A quadrilateral in the magnetic field B = 1.2

The vertices are (0, 0), (6, 0), (7, 2) and (0, 3). Bound the lowest eigenvalue λ₁ of the continuum (−i∇ − A)², with curl A = B and hard walls.

Bounds, including that on |A|, are rounded outwards (lower ones down, upper ones up). Percentages come from the printed bounds.

The flux is 1.2×16.5/2π = 3.15 quanta. Take A = B(−0.8y + 1.2, 0.2x − 0.6).

corner | A/B | squared
(0, 0) | (1.2, −0.6) | 1.8
(6, 0) | (1.2, 0.6) | 1.8
(7, 2) | (−0.4, 0.8) | 0.8
(0, 3) | (−1.2, −0.6) | 1.8

So |A| ≤ 1.35B, and by the triangle inequality no √λₙ moves faster than 1.35 per unit of B. If the bound so carried for level n exceeds Ritz value n − 1, Lehmann–Goerisch restores tight lower bounds below n. Each step thus spends at least one level. At B = 0, where Lehmann–Goerisch starts the chain from Liu's bound on a higher level, 1.7439 ≤ λ₁ ≤ 1.7440. Each row carries one bound to the next field, checks it against the Ritz value below it, and encloses λ₁ there.

at the old B | new B | carried bound | Ritz | λ₁
λ₁₈ ≥ 17.83 | 0.11 | (√17.83 − 0.1485)² ≥ 16.59 | λ₁₇ ≤ 16.53 | 1.746 to 1.747
λ₁₆ ≥ 16.11 | 0.22 | (√16.11 − 0.1485)² ≥ 14.93 | λ₁₅ ≤ 14.86 | 1.752 to 1.753
λ₁₄ ≥ 14.50 | 0.35 | (√14.50 − 0.1755)² ≥ 13.19 | λ₁₃ ≤ 13.09 | 1.766 to 1.767
λ₁₃ ≥ 13.05 | 0.4 | (√13.05 − 0.0675)² ≥ 12.56 | λ₁₂ ≤ 12.53 | 1.772 to 1.773
λ₁₂ ≥ 12.41 | 0.42 | (√12.41 − 0.027)² ≥ 12.22 | λ₁₁ ≤ 12.09 | 1.775 to 1.776
λ₁₁ ≥ 12.07 | 0.58 | (√12.07 − 0.216)² ≥ 10.61 | λ₁₀ ≤ 10.55 | 1.804 to 1.805
λ₁₀ ≥ 10.51 | 0.69 | (√10.51 − 0.1485)² ≥ 9.569 | λ₉ ≤ 9.509 | 1.829 to 1.830
λ₉ ≥ 9.497 | 0.77 | (√9.497 − 0.108)² ≥ 8.843 | λ₈ ≤ 8.765 | 1.850 to 1.851
λ₈ ≥ 8.755 | 0.89 | (√8.755 − 0.162)² ≥ 7.822 | λ₇ ≤ 7.720 | 1.886 to 1.887
λ₇ ≥ 7.716 | 1 | (√7.716 − 0.1485)² ≥ 6.913 | λ₆ ≤ 6.866 | 1.922 to 1.923
λ₆ ≥ 6.860 | 1.06 | (√6.860 − 0.081)² ≥ 6.442 | λ₅ ≤ 6.394 | 1.944 to 1.945
λ₅ ≥ 6.390 | 1.2 | (√6.390 − 0.189)² ≥ 5.470 | λ₄ ≤ 4.929 | 1.99959 to 1.99960

After 12 steps with 746 quintic functions (3.0 s), 1.99959 ≤ λ₁ ≤ 1.99960, a width of 0.0039% of the magnetic shift, which is about 1.99960 − 1.7439 = 0.2557. Also 2.656 ≤ λ₂ ≤ 2.657 and 3.621 ≤ λ₃ ≤ 3.622. The Landau bound λ₁ ≥ B reaches 60% of λ₁, and the diamagnetic bound, which is the field-free 1.7439, reaches 87%. Uncertified, the field-free state has the position covariance C ≈ [1.18, −0.070; −0.070, 0.229], so its shift B² det C/tr C ≈ 0.271 in the best linear gauge is 1.06 times the true one.